Two unequal rooms joined by one door

The hard box 0 < x < 22, 0 < y < 11 has a thin hard wall at x = 13, open for 1 < y < 5. Bound the lowest levels of the continuum −∇².

Bounds, including those on the lowest level's shift, are rounded outwards (lower ones down, upper ones up). Gaps, percentages and the shift come from the printed numbers.

Without the wall, the first levels are 5π²/484 = 0.1020 and 2π²/121 = 0.1631. With the door shut, the first is 290π²/20449 = 0.139967. At energy E, the mode sin qy with q = mπ/11 has κ = √(q² − E), and with unit value at the wall and zero at both ends, its slope drops there by D = κ(coth 13κ + coth 9κ).

Weinstein's method lowers the levels by relaxing ψ = 0 on the wall to the single condition ∫gψ dy = 0. Take g = 1 on (0, 0.75), 5 on (0.75, 1), 12 on (5, 5.25) and 2 on (5.25, 11), so that G = ∫g sin qy dy = [1 + 4 cos(3q/4) − 5 cos(q) + 12 cos(5q) − 10 cos(21q/4) − 2 cos(11q)]/q. At E = 0.135:

m | κ | D | G | G²/D ≤
1 | 0.231156i | −1.8113 | 10.8737 | −65.27
2 | 0.43734 | 0.8750 | −5.573 | 35.50
3 | 0.7740 | 1.548 | 0.080 | 0.01
4 | 1.0817 | 2.163 | 0.037 | 0.01
5 | 1.380 | 2.760 | 6.001 | 13.05
6 | 1.6737 | 3.347 | 1.212 | 0.44
7 | 1.965 | 3.930 | 0.030 | 0.01
8 | 2.255 | 4.510 | −0.754 | 0.13
9 | 2.544 | 5.088 | 4.408 | 3.82
10 | 2.8323 | 5.665 | 2.621 | 1.22

The later terms add at most 9.21, for a total of at most −1.87. A negative total means that the constraint removes the one level below E, so λ₁ ≥ 0.135. From above, let ψ solve −∇²ψ = Eψ in each room. Across the door it is piecewise linear, with 0 at the ends and 3 at 1.5, 6 at 3 and 5 at 4.5. Its transform is F = [−6 sin(q) + 4 sin(3q/2) + 8/3 sin(3q) + 28/3 sin(9q/2) − 10 sin(5q)]/q². At E = 0.137:

m | κ | D | F | F²D ≤
1 | 0.2354422i | −3.0497 | 12.7950 | −499.2
2 | 0.43505 | 0.8705 | 14.244 | 176.7
3 | 0.7727 | 1.545 | 5.080 | 39.9
4 | 1.08077 | 2.1615 | −4.0866 | 36.1
5 | 1.379 | 2.758 | −5.507 | 83.7
6 | 1.673 | 3.346 | −1.540 | 8.0
7 | 1.9646 | 3.929 | 0.912 | 3.3
8 | 2.2546 | 4.509 | −0.417 | 0.8
9 | 2.5436 | 5.087 | −2.103 | 22.5
10 | 2.832 | 5.664 | −1.297 | 9.6

The later terms add at most 57.1, for a total of at most −61.5. This has the sign of ∫|∇ψ|² − Eψ², so λ₁ ≤ 0.137. With several functions of each kind the sums become matrices, whose negative eigenvalues count the levels. The first row below starts afresh, with a constant g on each piece of wall and a single hat function in each door, and later rows subdivide these, most finely near the wall's tips.

functions g, ψ | λ₁ | λ₂ | λ₃ | λ₄ | λ₁'s gap/shift | time
2, 1 | 0.1326 to 0.1375 | 0.184 to 0.196 | 0.285 to 0.304 | 0.3703 to 0.3796 | 134% | 0.2 s
7, 5 | 0.13607 to 0.13648 | 0.1923 to 0.1934 | 0.2976 to 0.2993 | 0.3765 to 0.3779 | 11% | 0.2 s
14, 11 | 0.136255 to 0.136337 | 0.1928 to 0.1931 | 0.2983 to 0.2987 | 0.3773 to 0.3777 | 2.2% | 0.2 s
29, 21 | 0.1362936 to 0.1363027 | 0.1929 to 0.1930 | 0.2984 to 0.2986 | 0.3775 to 0.3776 | 0.25% | 0.4 s

The shift of λ₁ from the shut room is 0.003664 to 0.003674, and the table divides by the first. That is 9.7% of what removing the wall would give, with 36% of it open.